⁴⁸Cr in the d3/2–f7/2 shell model with a surface delta force

⁴⁸Cr is modelled as eight protons and eight neutrons outside an inert ³²S core, in the finite basis of the orbits 0d3/2 and 0f7/2 at ε = 0 and 2.9 MeV. They interact only through the surface delta force −4πA δ(Ω₁₂), with all radial integrals set to 1 and A = 0.7 MeV for pairs of isospin 0 and 0.4 MeV for isospin 1. Bound the ground-state energy E, the lowest of 19,955 levels.

After allowing for any numerical error, bounds are rounded outwards (lower ones down, upper ones up). Gaps come from the printed numbers.

Diagonal elements of the interaction V, in MeV:
d3/2–d3/2, J = 0…3: −0.80, −0.84, −0.16, −0.84
d3/2–f7/2, J = 2…5: −2.40, −0.80, −0.53, −1.02 (T = 0) and 0, −0.15, 0, −0.48 (T = 1)
f7/2–f7/2, J = 0…7: −1.60, −1.47, −0.38, −0.69, −0.19, −0.66, −0.09, −1.14
Between J = 0 pairs in d3/2, f7/2, V ≈ [−0.80, −1.13; −1.13, −1.60].

Average over all determinants of protons (d3/2)⁴ (f7/2)⁴, neutrons (d3/2)⁴ (f7/2)⁴. Pair counts times means of the unrounded V, isospin 0 then 1, are 10·(−0.8400) + 18·(−0.2667) for d3/2–d3/2, 16·(−1.0500) + 48·(−0.2000) for d3/2–f7/2 and 9·(−0.9333) + 19·(−0.2286) for f7/2–f7/2. With Σε = 23.2, this centroid gives E ≤ −29.14.

H is the sum over 120 pairs of V + (ε₁ + ε₂)/15, whose lowest eigenvalues, with their (J, T), are at least −2.207 (2⁻, 0), −2.157 (0⁺, 1), −1.934 (1⁺, 0), −0.998 (3⁺, 0), −0.825 (5⁻, 0) and −0.756 (7⁺, 0). So E ≥ 120·(−2.207) ≥ −264.84. By Yang's bound one pair state holds at most 16·10/(2·24) = 10/3 pairs, so filling the multiplets gives E ≥ (50/3)·(−2.207) + 10·(−2.157) + 10·(−1.934) + (70/3)·(−0.998) + (110/3)·(−0.825) + (70/3)·(−0.756) ≥ −148.87.

Minimizing ⟨H⟩ over two-body density matrices that obey necessary conditions gives a lower bound. Coupled to good angular momentum, the matrix has 24 entries. D, Q and G require ⟨O†O⟩ ≥ 0 for O = aa, a†a† and a†a, and T1 and T2 require ⟨O†O + OO†⟩ ≥ 0 for a†a†a† and a†a†a, in blocks labelled by the rank, parity and isospin of O. Where a row's optimum clearly violates a block not yet imposed, one is named.
conditions | blocks, largest size | E ≥ | gap | violated eigenvalue | time
D | 16, 2 | −264.81 | 3617% | G(0⁺, 0): −9.9 | 10 ms
DQ | 32, 2 | −77.44 | 662% | G(1⁺, 0): −2.4 | 20 ms
DG | 40, 2 | −38.34 | 45% | Q(0⁺, 1): −0.13 | 30 ms
DQG | 56, 2 | −37.91 | 38% | T2(3/2⁻, 1/2): −0.26 | 40 ms
+T1 | 89, 7 | −37.70 | 35% | T2(3/2⁻, 1/2): −0.22 | 90 ms
+T2 | 128, 20 | −35.96 | 7.6% | – | 0.3 s
From above, Hartree–Fock (0.2 s) gives −32.26 and diagonalization in the better parity sector (9,995 states, 1 s) gives −35.48. So −35.96 ≤ E ≤ −35.48 MeV, with the lower bound from the +T2 row, whose own certificate isn't printed. Gaps to that upper bound are shares of 6.34 MeV, the trial state's gain below the centroid.

In the trial state, the DQG certificate's squares make up its gap of 2.43 MeV (G 86%, Q 14%). Of its 24 G blocks, these matter most. Listed, from unrounded values, are the lowest eigenvalue at the DQ optimum, the MeV lost if the block is dropped, its squares' value in the trial state, and the main transitions in its leading square.
block | eigenvalue | loss | value | transitions
(0⁺, 1) | 0.69 | 11 | <0.001 | 66% f7/2→f7/2, 34% d3/2→d3/2
(3⁺, 0) | −2.38 | 2.6 | 0.10 | 81% f7/2→f7/2, 19% d3/2→d3/2
(1⁺, 0) | −2.38 | 2.1 | 0.03 | 50% d3/2→d3/2, 50% f7/2→f7/2
(5⁺, 0) | −2.38 | 1.6 | 0.16 | 100% f7/2→f7/2
(1⁺, 1) | −0.53 | 1.5 | 0.52 | 56% f7/2→f7/2, 44% d3/2→d3/2
(2⁻, 1) | −0.37 | 0.77 | 0.61 | 85% f7/2→d3/2, 15% d3/2→f7/2
(2⁺, 1) | 0.69 | 0.23 | 0.52 | 88% f7/2→f7/2, 12% d3/2→d3/2
(2⁻, 0) | −1.71 | 0.14 | 0.03 | 96% f7/2→d3/2

The orbits' occupations (uncertified), and the number of pairs in the fullest J = 0 isotriplet, with I the total spin:
optimum | d3/2 | f7/2 | pairs | ⟨I²⟩
DQ | 6.34 | 9.66 | 28.87 | −636.2
DQG | 7.27 | 8.73 | 3.85 | 0.0
+T1 | 7.07 | 8.93 | 3.71 | 0.0
+T2 | 7.48 | 8.52 | 3.70 | 1.7
Hartree–Fock | 8.00 | 8.00 | 3.00 | 24.0
diagonalization | 7.59 | 8.41 | 3.71 | 0.0

With ⟨H⟩ ≤ −35.48 added, the last rung proves that the lowest state has, on average, 6.86 to 7.90 nucleons in d3/2 and 8.10 to 9.14 in f7/2. So d3/2 holds at least 0.10 fewer than the 8 of simple filling.